Closed-form bounds for an acyclic C₁₄H₁₆ non-Kekulé diradical in the Hubbard model

The molecule is C₁₄H₁₆, with the SMILES [CH2]C(=C)C=CC(C=CC=C)=C([CH2])C=C. Its 14 carbons, numbered in that order, have one π orbital each, and the 13 bonds are 1–2–3, 4–5–…–10, 11–12, 13–14, 2–4, 6–11 and 11–13. The Hamiltonian is H = −t Σ hᵢⱼ + U Σ nᵢ↑nᵢ↓, where hᵢⱼ = Σσ (c†ᵢσ cⱼσ + h.c.) hops along a bond. Here t = 1 and U = 2.4, so energies are in units of t.

We bracket E₀, the lowest energy of this finite lattice model with 14 π electrons, from the bond graph and its spectrum. Working figures are rounded, while bounds come from interval arithmetic.

Bounds are rounded outwards (lower ones down, upper ones up), and working figures to the nearest. Gaps and percentages come from the printed bounds, and a percentage after “at least” is rounded down.

The graph is bipartite, with the eight atoms 1, 3, 4, 6, 8, 10, 12 and 13 on one sublattice and six on the other, so by Lieb's theorem the ground state has spin 1. Its adjacency matrix A has two zero eigenvalues, and the others are ±x, where y = x² solves y⁶ − 13y⁵ + 63y⁴ − 142y³ + 151y² − 69y + 11 = 0. So x = 2.1867, 1.8131, 1.6180, 1.2032, 0.6953 and 0.6180. Dropping the repulsion gives E₀ ≥ −2Σx ≥ −16.269.

At half filling the repulsion equals 1.2Σ(nᵢ − 1)². Shared equally among each atom's bonds, it leaves 13 dimers, whose lowest states are singlets at w/2 − √(w²/4 + 4), with w the mean of 2.4/degree over the two ends.

degrees | bonds | w | energy ≥
1 and 2 | 2 | 9/5 | −1.2932
1 and 3 | 3 | 8/5 | −1.3541
2 and 2 | 3 | 6/5 | −1.4881
2 and 3 | 4 | 1 | −1.5616
3 and 3 | 1 | 4/5 | −1.6397

These add up to −18.9991, worse than dropping the repulsion. Give each atom all of its repulsion and half of each hop. Its d neighbours act as one orbital with hopping √d/2, so that star's lowest energy is 0.6 − √(0.36 + d). With five of degree 1, six of degree 2 and three of degree 3, E₀ ≥ −5×0.5662 − 6×0.9363 − 3×1.2331 = −12.1481.

Langer and Mattis's bound splits H − 8.4 by spin, into two copies of Tσ + 0.6Σsᵢ(nᵢσ − ½), where Tσ is one spin's hopping and sᵢ = 2nᵢ,−σ − 1 = ±1 is conserved. With s the diagonal matrix of those signs, each is at least −½tr√(A² + 0.36 − 0.6(As + sA)). Changing sign on one sublattice reverses only the last term, so by concavity it can be dropped:
E₀ ≥ 8.4 − tr√(A² + 0.36) ≈ 8.4 − 2(2.2675 + 1.9098 + 1.7257 + 1.3445 + 0.9184 + 0.8614) − 2×0.6 = −10.8546, and the certified bound is E₀ ≥ −10.855.

For upper bounds, let the two spins fill the negative levels of −A with opposite staggered potentials ±Δ. At Δ = 0.7, with ω = √(x² + Δ²), each eigenvalue ±x contributes −x²/ω to the hopping energy and Δ/ω to the total staggered moment.

x | eigenvalues | ω | x²/ω | Δ/ω
2.1867 | 2 | 2.2960 | 2.0826 | 0.3049
1.8131 | 2 | 1.9435 | 1.6914 | 0.3602
1.6180 | 2 | 1.7629 | 1.4850 | 0.3971
1.2032 | 2 | 1.3920 | 1.0400 | 0.5029
0.6953 | 2 | 0.9866 | 0.4900 | 0.7095
0.6180 | 2 | 0.9338 | 0.4090 | 0.7496
0.0000 | 2 | 0.7000 | 0.0000 | 1.0000

The hopping energy is −14.3960, and the moment per atom is m = 0.57489. Each atom's double occupancy is (1 − mᵢ²)/4, and uneven moments only lower the total, so this spin-density wave's repulsion is at most 8.4(1 − m²) ≈ 5.6238, and E₀ ≤ −8.772. A self-consistent unrestricted determinant reaches −8.898, with |n↑ − n↓| = 0.77 (1, 3), 0.71 (12), 0.66 (10), 0.64 (14), 0.53 (4), 0.49 (7, 8), 0.48 (5), 0.47 (13), 0.45 (9), 0.41 (6), 0.39 (11) and 0.37 (2) on the atoms in brackets.

A product of singlets puts the two-electron ground state on 2–4, 5–6, 7–8, 9–10, 11–12 and 13–14 (1.2 − √5.44 = −1.1324 each), and leaves one electron on each of atoms 1 and 3. The other seven bonds average to zero, so E₀ ≤ −6.794.

With the unrestricted determinant, −10.855 ≤ E₀ ≤ −8.898, a gap of 22% of that state's binding energy from separate atoms. A matrix-product state of bond dimension 200 reaches −9.961, so at least 54% of that gap is on the upper side. The ground state is also a trial state at any other U′, with energy E₀ + (U′ − 2.4)D, where D = Σ⟨nᵢ↑nᵢ↓⟩. Langer and Mattis's bound is −14.855 at U′ = 0.5 and −7.651 at U′ = 5, so (−7.651 + 9.961)/2.6 ≤ D ≤ (−9.961 + 14.855)/1.9. The mean double occupancy D/14 therefore lies between 0.063 and 0.184.